A wire network of eight cells at flux 3/10 per square

1 2 · · ·
2 2 3 4 ·
2 2 3 5 6
7 2 8 8 ·

Equal digits mark the unit squares of one cell, and thin wires follow the cells' outlines. With f = 3/10 flux quanta per square, bound the lowest eigenvalue λ of (−i d/ds − a)², where a is the vector potential along a wire and junctions are Kirchhoff. In a superconductor, λ sets the Little–Parks shift of Tc.

Bounds are rounded outwards (lower ones down, upper ones up). Percentages come from the printed bounds.

From the picture's lower left corner, the junctions are at A(1, 4), B(0, 3), C(2, 3), D(3, 3), E(3, 2), F(4, 2), G(0, 1), H(2, 1), I(3, 1), J(4, 1), K(1, 0), L(2, 0). A ring of length P whose flux is δ from an integer costs at least (2πδ/P)². Share out each wire's kinetic energy among rings:

cells enclosed | wires | P | flux | level | share | share×level ≥
1 | AB AB′ | 4 | 3/10 | 9π²/400 | 1/4 | 0.0555
3 | CD CH DE EI HI | 6 | 3/5 | 4π²/225 | 1/4 | 0.0438
4 | DE DF EF | 4 | 3/10 | 9π²/400 | 1/4 | 0.0555
6 | FJ FJ′ | 4 | 3/10 | 9π²/400 | 1/4 | 0.0555
7 | GK GK′ | 4 | 3/10 | 9π²/400 | 1/4 | 0.0555
8 | HI HL IJ JL | 6 | 3/5 | 4π²/225 | 1/4 | 0.0438
1, 2, 7 | AB′ AC BG CH GK′ HL KL | 12 | 12/5 | π²/225 | 3/4 | 0.0328
2, 3, 4, 5, 8 | AB AC BG CD DF FJ GK JL KL | 16 | 18/5 | π²/400 | 1/4 | 0.0061

No wire's shares may exceed 1 in all, and each wire collects share×level from every ring through it. The phase θ is for later.

wire | cells beside it | ℓ | θ = 2πf∫x dy | share used | cost per probability
AB | 1, 2 | 2 | −3π/5 | 1/2 | 0.0555 + 0.0061 = 0.0616
AB′ | 1 | 2 | 0 | 1 | 0.0555 + 0.0328 = 0.0883
AC | 2 | 2 | −6π/5 | 1 | 0.0328 + 0.0061 = 0.0389
BG | 2 | 2 | 0 | 1 | 0.0328 + 0.0061 = 0.0389
CD | 3 | 1 | 0 | 1/2 | 0.0438 + 0.0061 = 0.0499
CH | 2, 3 | 2 | −12π/5 | 1 | 0.0438 + 0.0328 = 0.0766
DE | 3, 4 | 1 | −9π/5 | 1/2 | 0.0438 + 0.0555 = 0.0993
DF | 4 | 2 | −12π/5 | 1/2 | 0.0555 + 0.0061 = 0.0616
EF | 4, 5 | 1 | 0 | 1/4 | 0.0555
EI | 3, 5 | 1 | −9π/5 | 1/4 | 0.0438
FJ | 5, 6 | 1 | −12π/5 | 1/2 | 0.0555 + 0.0061 = 0.0616
FJ′ | 6 | 3 | −3π | 1/4 | 0.0555
GK | 2, 7 | 2 | −3π/5 | 1/2 | 0.0555 + 0.0061 = 0.0616
GK′ | 7 | 2 | 0 | 1 | 0.0555 + 0.0328 = 0.0883
HI | 3, 8 | 1 | 0 | 1/2 | 0.0438 + 0.0438 = 0.0876
HL | 2, 8 | 1 | −6π/5 | 1 | 0.0438 + 0.0328 = 0.0766
IJ | 5, 8 | 1 | 0 | 1/4 | 0.0438
JL | 8 | 3 | −12π/5 | 1/2 | 0.0438 + 0.0061 = 0.0499
KL | 2 | 1 | 0 | 1 | 0.0328 + 0.0061 = 0.0389

The cheapest wire bounds the whole, so λ ≥ 0.0389, set by AC, BG and KL. From above, London's trial state has constant modulus. If its phase winds (0, 2, 1, 0, 0, 0, 0, 1) times around the cells, its loop currents 2πj obey Kirchhoff's equations, with lengths as resistances and winding − flux as the source:

4j₁ − 2j₂ = −3/10
−2j₁ + 12j₂ − 2j₃ − 2j₇ − j₈ = 2 − 9/5
−2j₂ + 6j₃ − j₄ − j₅ − j₈ = 1 − 3/5
−j₃ + 4j₄ − j₅ = −3/10
−j₃ − j₄ + 4j₅ − j₆ − j₈ = −3/10
−j₅ + 4j₆ = −3/10
−2j₂ + 4j₇ = −3/10
−j₂ − j₃ − j₅ + 6j₈ = 1 − 3/5

Thus j ≈ (−0.07215, 0.00570, 0.04848, −0.08641, −0.09411, −0.09853, −0.07215, 0.06001), and Σj×(right side) ≈ 0.1715. Times 4π², over the total length 31, this gives λ ≤ 0.2185. The windings (0, 2, 1, 0, 1, 0, 0, 0) give the next-lowest value, 0.3127.

Solving on each wire gives an exact count. The levels below k² number Σ⌊kℓ/π⌋ plus the negative pivots of the Hermitian matrix with diagonal Σ cot kℓ and off-diagonals −Σexp(iθ)/sin kℓ.

Here every kℓ is below π, so only the pivots count.

k | pivots, A to L | count
0.4036 | 2.87, 1.95, 3.27, 3.66, 5.25, 4.37, 1.71, 4.45, 4.33, 3.07, 2.66, 0.0029 | 0
0.4037 | 2.87, 1.95, 3.27, 3.66, 5.25, 4.37, 1.71, 4.45, 4.32, 3.07, 2.65, −0.0022 | 1

The count gives 0.162892 ≤ λ ≤ 0.162974. The rings reach 24% of that upper bound, and London's exceeds it by 34%.

The three methods at this and other fields:

flux f | rings' bound, best shares | λ | London's bound | windings
1/20 | 0.0218 | 0.0413 to 0.0414 | 0.0446 | (0, 0, 0, 0, 0, 0, 0, 0)
1/10 | 0.0280 | 0.0535 to 0.0536 | 0.0647 | (0, 1, 0, 0, 0, 0, 0, 0)
1/5 | 0.0400 | 0.121 to 0.122 | 0.181 | (0, 1, 1, 0, 0, 0, 0, 0)
3/10 | 0.0402 | 0.162892 to 0.162974 | 0.219 | (0, 2, 1, 0, 0, 0, 0, 1)
2/5 | 0.0359 | 0.203 to 0.204 | 0.322 | (0, 3, 1, 0, 0, 1, 0, 1)
1/2 | 0.0593 | 0.181 to 0.182 | 0.343 | (0, 3, 1, 0, 1, 0, 1, 1)